Ten spin-½ electrons on Haldane's sphere at 2l = 9 with V₀ and V₁ repulsion, total spin 1

N = 10 spin-½ electrons share the 10 orbitals of one Landau level on a sphere, a finite shell with l = 9/2. That is the value 2l = N − 1 of the ferromagnetic ν = 1 state. With n_m the number of pairs of angular momentum 2l − m (spin triplets for odd m, singlets otherwise), and Haldane's pseudopotentials V_m as coefficients,
H = n₀ + 0.75 n₁.
Bound the lowest energy E with total spin S = 1.

After allowing for any numerical error, bounds are rounded outwards (lower ones down, upper ones up), and the certificate's constant down. Gaps come from the printed numbers, and the shares of the excess are rounded to sum to 100%.

The 10 numbers n_m ≥ 0 sum to 45, of which S(S + 1)/2 + 3N(N − 2)/8 = 31 are triplets. Spread evenly over the pair states they give 13.62, the mean energy of all 29,700 states with S = S_z = 1. The best S = 1 vector in 2,592 occupation states (0.1 s) gives E ≤ 9.51. Gaps to the upper bound are given as shares of the 4.11 gained below that mean.

Minimizing ⟨H⟩ over mean n_m, under conditions that every state obeys, bounds E from below. The rank-k density multipole has the square G_k = 10 + 2 Σ R_k(m) n_m ≥ 0, where the 6j symbol in R_k(m) = 10(−1)^m{9/2 9/2 9−m; 9/2 9/2 k} makes it a polynomial in x = (9 − m)(10 − m)/49.5 − 1: R₁ = x, R₂ = (99 x² + 2 x − 33)/64. The spin density gives G′_k = 30 + 2 (Σ_triplet − 3 Σ_singlet) R_k n_m ≥ 0.
The G_k with k ≤ 1 leave the bound at the trivial 0.
With G₁ and G₂ alone, the minimum 5.85 has n₀ ≈ 5.86, n₂ ≈ 8.14, n₃ ≈ 23.74 and n₉ = 661/91, where R₂ ≈ 0.545, −0.485, −0.485, 1.000 and G₁ = G₂ = 0.
With G₁, …, G₅ alone, the minimum 5.92 has n₀ ≈ 5.93, n₂ ≈ 8.07, n₃ ≈ 23.50, n₇ ≈ 1.21 and n₉ ≈ 6.29, where R₅ ≈ 0.042, 0.438, −0.121, 0.288, −1.000 and G₁ = G₂ = G₅ = 0.
With G₁, …, G₈ alone, the minimum 6.62 has n₀ ≈ 4.36, n₁ ≈ 3.02, n₂ ≈ 9.64, n₃ ≈ 18.95, n₇ ≈ 5.74 and n₉ ≈ 3.29, where R₇ ≈ 0.002, −0.021, 0.105, −0.288, 0.485, −1.000 and G₁ = G₂ = G₆ = G₇ = 0.
With G₁, …, G₉ alone, the minimum 6.84 has n₀ ≈ 6.18, n₁ ≈ 0.884, n₂ ≈ 7.82, n₃ ≈ 19.09, n₅ ≈ 4.53, n₇ ≈ 4.94 and n₉ ≈ 1.55, where R₉ ≈ 1×10⁻⁵, −0.0002, 0.002, −0.010, −0.126, −0.545, −1.000 and G₁ = G₂ = G₆ = G₇ = G₉ = 0.
Each row gives the bound, and the multipole that its minimum violates most (relative to its constant term), both from unrounded n_m.
conditions | E ≥ | gap | worst multipole | time
G_k, k ≤ 1 | 0.00 | 231% | G₂ = −32 | <1 ms
G_k, k ≤ 2 | 5.85 | 89% | G₇ = −16 | <1 ms
G_k, k ≤ 3 | 5.85 | 89% | G₇ = −16 | <1 ms
G_k, k ≤ 4 | 5.85 | 89% | G₇ = −16 | <1 ms
G_k, k ≤ 5 | 5.92 | 87% | G₇ = −13 | <1 ms
G_k, k ≤ 6 | 5.92 | 87% | G₇ = −13 | <1 ms
G_k, k ≤ 8 | 6.62 | 70% | G′₁ = −19 | 1 ms
G_k, k ≤ 9 | 6.84 | 65% | G′₁ = −29 | 1 ms
all G_k, G′_k | 7.45 | 50% | all ≥ 0 | 2 ms

A rounded certificate for the full linear program subtracts
0.3914 G₁ + 0.2001 G₂ + 0.0025 G₃ + 0.1064 G₇ + 0.0283 G′₁ + 0.0074 G′₅ + 0.1012 G′₆ + 0.1827 (triplets − 31)
from H, leaving the constant −5.4473 and pair energies ≥ 0.2865. So E ≥ 45·0.2865 − 5.4473 ≥ 7.44. The best trial state's excess of 2.07 over that sits, by unrounded values, in G′₆ (45%), G₂ (23%), G₇ (13%), G′₁ (9%), G′₅ (5%) and n₄ (4%), with the other 1% in smaller terms. The unrounded certificate, which isn't printed, proves the stronger 7.45.

For cubic O, O†O + OO† has no three-body part, so it constrains the n_m too. Its positivity for O = a†a†a† (T1: 22 blocks up to 3×3, 30 ms) gives 8.42 (gap 27%). Adding O = a†a†a (T2: 27 blocks up to 10×10, 70 ms) gives 9.16 (gap 8.5%). In all, 9.16 ≤ E ≤ 9.51, with the lower bound from the run with T2, whose own certificate isn't printed.

The mean n_m at each optimum, and the structure factor from all the unrounded n_m (uncertified):
m | x | spread evenly | linear program | + T1, T2 | best trial
0 | 0.82 | 4.84 | 3.58 | 4.41 | 4.59
1 | 0.45 | 11.71 | 5.17 | 6.33 | 6.55
2 | 0.13 | 3.82 | 8.75 | 5.54 | 4.98
3 | −0.15 | 8.96 | 17.45 | 15.02 | 14.46
4 | −0.39 | 2.80 | 0 | 2.01 | 2.31
5 | −0.60 | 6.20 | 1.65 | 4.62 | 5.13
6 | −0.76 | 1.78 | 0.14 | 0.86 | 1.09
7 | −0.88 | 3.44 | 4.17 | 3.63 | 3.61
8 | −0.96 | 0.76 | 1.53 | 1.19 | 1.02
9 | −1.00 | 0.69 | 2.56 | 1.40 | 1.26
G_k/10 for k = 1, …, 9, linear program: 0, 0, 0, 2.99, 0.76, 0.21, 0, 0.82, 0.22.
+ T1, T2: 0.004, 0.18, 0.77, 1.97, 0.63, 0.27, 0.22, 0.58, 0.44.
Best trial: 0.00, 0.24, 0.89, 1.78, 0.63, 0.29, 0.25, 0.56, 0.45.

The same conditions, spin by spin:
S | E ≥ | E ≤
0 | 8.91 | 9.60
1 | 9.16 | 9.51
2 | 9.67 | 10.60
3 | 10.44 | 11.33
4 | 11.46 | 12.11
5 | 12.75 | 12.76
The ground state must have S = 0 or 1. A Zeeman term −B S_z forces S = 5 when B > 1.30, and can't when 0 ≤ B < 0.81.